Ground state of 6 logarithmic charges on the interval (−1, 1) beside 3 fixed charges

6 classical unit charges move on the interval (−1, 1), with the pair energy −ln|x − x′|. Each also has the energy U(x) = −ln|x + 1| − 3 ln|x| − 5 ln|x − 1|, from a charge 1 fixed at −1, a charge 3 fixed at 0 and a charge 5 fixed at 1. Find the lowest energy E₀, and how many charges lie on each side of 0.

Bounds, including the cost of any other n, are rounded outwards (lower ones down, upper ones up). Gaps come from the printed bounds.

With the order fixed, and the number n of charges left of 0, every term is convex, so the energy lies above its tangent plane and a stationary point is that sector's minimum. Following Stieltjes, let y = Π(x − x_i). The force on x_i from the other mobile charges is y″/(2y′), and must equal U′ = −1/(x + 1) − 3/x − 5/(x − 1). So (x³ − x)y″ + (18x² + 8x − 6)y′ vanishes at all 6 zeros of y, and is a multiple of y. The leading power fixes the factor as 138x + λ, with λ still free.

Moving 138xy to the left leaves a tridiagonal eigenvalue problem for λ:
1 ↦ −138x
x ↦ −120x² + 8x − 6
x² ↦ −100x³ + 16x² − 14x
x³ ↦ −78x⁴ + 24x³ − 24x²
x⁴ ↦ −54x⁵ + 32x⁴ − 36x³
x⁵ ↦ −28x⁶ + 40x⁵ − 50x⁴
x⁶ ↦ 48x⁶ − 66x⁵
The leading minors of λ minus this matrix, by the three-term recursion, are
λ
λ² − 8λ − 828
λ³ − 24λ² − 2380λ + 13248
λ⁴ − 48λ³ − 4204λ² + 89568λ + 1669248
λ⁵ − 80λ⁴ − 5476λ³ + 291488λ² + 5486112λ − 90616320
λ⁶ − 120λ⁵ − 4976λ⁴ + 640128λ³ + 5177392λ² − 551894400λ − 882316800
λ⁷ − 168λ⁶ − 1064λ⁵ + 1026816λ⁴ − 15429104λ³ − 1339079040λ² + 15470279424λ + 209810165760

The last has 7 real roots. Each gives a y with a different n, as isolating its zeros in interval arithmetic shows, so every sector is covered. Σx and E use the unrounded zeros.
λ | Σx | zeros | n | E, at least
−64.5 | −4.018 | −0.968, −0.893, −0.78, −0.634, −0.465, −0.279 | 6 | 22.3227
−36.243 | −3.009 | −0.963, −0.877, −0.746, −0.577, −0.372, 0.526 | 5 | 18.918942
−8.388 | −2.014 | −0.957, −0.856, −0.7, −0.489, 0.377, 0.61 | 4 | 19.0282
20.421 | −0.985 | −0.947, −0.823, −0.623, 0.274, 0.47, 0.664 | 3 | 22.5571
51.235 | 0.116 | −0.932, −0.763, 0.204, 0.366, 0.535, 0.705 | 2 | 29.6538
84.626 | 1.308 | −0.898, 0.156, 0.289, 0.435, 0.587, 0.738 | 1 | 40.6398
120.848 | 2.602 | 0.123, 0.233, 0.358, 0.492, 0.63, 0.766 | 0 | 56.0167
Each sector attains its E, so 18.918942 ≤ E₀ ≤ 18.918943, with n = 5. Any other n costs at least 0.10 more. For n = 5, y ≈ x⁶ + 3.009x⁵ + 3.026x⁴ + 0.7186x³ − 0.6564x² − 0.4295x − 0.07110.

Cluster bounds, for comparison. Averaging over all subsets of m charges, E is 30/(m(m − 1)) times the mean energy of a subset in the weaker field tU, with t = (m − 1)/5. The same equation gives a subset's minimum. The last column is the gap per pair, relative to the unit coupling.
m | t | best positions | minimum | factor | lower bound | gap
2 | 1/5 | −0.895, 0.507 | 0.57297 | 15 | 8.594 | 69%
3 | 2/5 | −0.934, −0.609, 0.518 | 2.58294 | 5 | 12.914 | 40%
4 | 3/5 | −0.949, −0.772, −0.482, 0.523 | 6.25825 | 5/2 | 15.645 | 22%
5 | 4/5 | −0.958, −0.84, −0.656, −0.414, 0.525 | 11.68918 | 3/2 | 17.533 | 9.2%